The scattering length of the finite-range potential (1 − r)²/r^(3/2) in the s wave, bounded by its Born series

In the continuum in three dimensions, H = −∇² + g v(r) (ħ = 1, mass ½), with v(r) = (1 − r)²/r^(3/2) for r < 1 and v = 0 beyond. At zero energy and ℓ = 0 the radial function R approaches 1 − a/r. How tightly do N Born terms confine a at g = −1.72 and g = 6, and what changes with ℓ = 1?

Bounds are rounded outwards (lower ones down, upper ones up), as is the limit on the eigenvalues x, but coefficients in formulas go to the nearest. Percentages, except shares of μ, come from the printed numbers.

Expand R = Σ(−g)ⁿfₙ from the free solution f₀ = 1. Later orders are bounded and solve −fₙ₊₁″ − 2fₙ₊₁′/r = v fₙ with fₙ₊₁′(1) = −fₙ₊₁(1). Then a = m₀g − m₁g² + m₂g³ − …, with mₙ = fₙ₊₁(1).

v f₀ = 1/r^(3/2) − 2/√r + √r
f₁ = 16/15 − 4√r/3 + 8r^(3/2)/15 − 4r^(5/2)/35
m₀ = 16/105 ≈ 0.1523810
v f₁ = 16/(15r^(3/2)) − 4/(3r) − 32/(15√r) + 16/5 + 16√r/15 − 88r/35 + 16r²/21 − 4r³/35
f₂ = 1156/1575 − 64√r/45 + 2r/3 + 128r^(3/2)/225 − 8r²/15 − 64r^(5/2)/525 + 22r³/105 − 4r⁴/105 + 2r⁵/525
m₁ = 106/1575 ≈ 0.06730159
v f₂ = 1156/(1575r^(3/2)) − 64/(45r) − 1262/(1575√r) + 256/75 − 1784√r/1575 − 1408r/525 + 68r^(3/2)/35 + 256r²/315 − 104r^(5/2)/105 − 64r³/525 + 152r^(7/2)/525 − 8r^(9/2)/175 + 2r^(11/2)/525
f₃ = 3397984/7882875 − 4624√r/4725 + 32r/45 + 5048r^(3/2)/23625 − 128r²/225 + 7136r^(5/2)/55125 + 352r³/1575 − 272r^(7/2)/2205 − 64r⁴/1575 + 416r^(9/2)/10395 + 32r⁵/7875 − 608r^(11/2)/75075 + 32r^(13/2)/34125 − 8r^(15/2)/133875
m₂ ≈ 0.03414333
m₃ ≈ 0.01792718, m₄ ≈ 0.009508571, m₅ ≈ 0.005059517, m₆ ≈ 0.002694990

These are moments of a positive measure μ on the eigenvalues x of the Birman–Schwinger kernel K = √v (−∇²)⁻¹ √v, and a = ∫ g dμ/(1 + gx). Here Tr K = 16/15 ≈ 1.0667 and Tr K³ = 747808/4729725 ≈ 0.15811, which exceeds each x³, so 0 < x < 1/1.84. For g > −1.84, Jensen's inequality for dμ shows that (16g/105)/(1 + 53g/120) is below a for repulsion and above it for attraction. For x dμ it gives a ≤ 16g/105 − (106g²/1575)/(1 + 0.507318g). For (1 − 1.84x)dμ, whose mean is (m₁ − 1.84m₂)/(m₀ − 1.84m₁) ≈ 0.156864, it gives a ≥ 0.0401283g/(1 + 0.156864g) + 0.112253g/(1 + 25g/46). With m₀m₂ − m₁² ≈ 0.00067329, m₀m₃ − m₁m₂ ≈ 0.00043386 and m₁m₃ − m₂² ≈ 0.000040761, the two-point Gauss rule sharpens the first formula to (16g/105 + 0.0308910g²)/(1 + 0.644389g + 0.0605395g²). Decimals are shown rounded, while these formulas, the Born sums and the bounds use unrounded ones. The tables use such rules for N moments, fixing nodes at the ends of the range as needed (Radau, Lobatto), and gaps are relative to a as found by direct integration.

At g = −1.72 the sector has no bound state, since 1.72 < 1.84:
N | Born sum | lower | upper | gap
1 | −0.2621 | −4.02 | −0.26 | 150%
2 | −0.4612 | −3.32 | −1.09 | 89%
3 | −0.6349 | −3.06 | −1.82 | 49%
4 | −0.7918 | −2.98 | −2.412 | 23%
5 | −0.9350 | −2.82 | −2.493 | 13%
6 | −1.066 | −2.62 | −2.50493 | 4.6%
7 | −1.186 | −2.5137 | −2.505551 | 0.33%
Direct integration (uncertified) gives −2.505599, so the four-term sum misses by 68% and the Gauss rule by 3.7%.

At g = 6 the series diverges, its radius being below m₀/m₁ ≈ 2.264:
N | Born sum | lower | upper | gap
1 | 0.9143 | 0.214 | 0.915 | 242%
2 | −1.509 | 0.250 | 0.346 | 33%
3 | 5.866 | 0.2821 | 0.316 | 12%
4 | −17.37 | 0.2876 | 0.2973 | 3.3%
5 | 56.57 | 0.2886 | 0.29085 | 0.78%
6 | −179.5 | 0.290014 | 0.29058 | 0.20%
7 | 574.9 | 0.290037 | 0.290100 | 0.022%
Direct integration (uncertified) gives 0.290086, so the upper bound has 74% of the slack at N = 4.

With ℓ = 1, R approaches r − a/r², R/r = Σ(−g)ⁿfₙ, f₀ = 1 and −fₙ₊₁″ − 4fₙ₊₁′/r = v fₙ with fₙ₊₁′(1) = −3fₙ₊₁(1):
v f₀ = 1/r^(3/2) − 2/√r + √r
f₁ = 16/45 − 4√r/7 + 8r^(3/2)/27 − 4r^(5/2)/55
m₀ = 16/2079 ≈ 0.007696008
v f₁ = 16/(45r^(3/2)) − 4/(7r) − 32/(45√r) + 272/189 + 16√r/45 − 12856r/10395 + 656r²/1485 − 4r³/55
f₂ = 32908/467775 − 64√r/315 + r/7 + 128r^(3/2)/1215 − 136r²/945 − 64r^(5/2)/2475 + 6428r³/93555 − 164r⁴/10395 + r⁵/550
m₁ = 67/187110 ≈ 0.0003580781
m₂ ≈ 0.00002457681, m₃ ≈ 1.956141×10⁻⁶
Now Tr K = 16/45 ≈ 0.35556 and Tr K² = 1336/93555 ≈ 0.014280, so 0 < x < 1/8.3. For g > −8.3, 0.00647772g/(1 + 0.0326190g) + 0.00121829g/(1 + 10g/83) ≤ a ≤ 16g/2079 − (67g²/187110)/(1 + 0.0686353g). At g = −1.72 that is −0.0144472 ≤ a ≤ −0.0144382, around the integrated −0.01444161, a gap of 0.062% instead of 49%. The Gauss rule (16g/2079 + 0.000431953g²)/(1 + 0.102655g + 0.00158284g²) gives a ≤ −0.01444149. Numerically, the largest x is 1/10.89 instead of 1/1.876, and its share of μ 28% instead of 77%.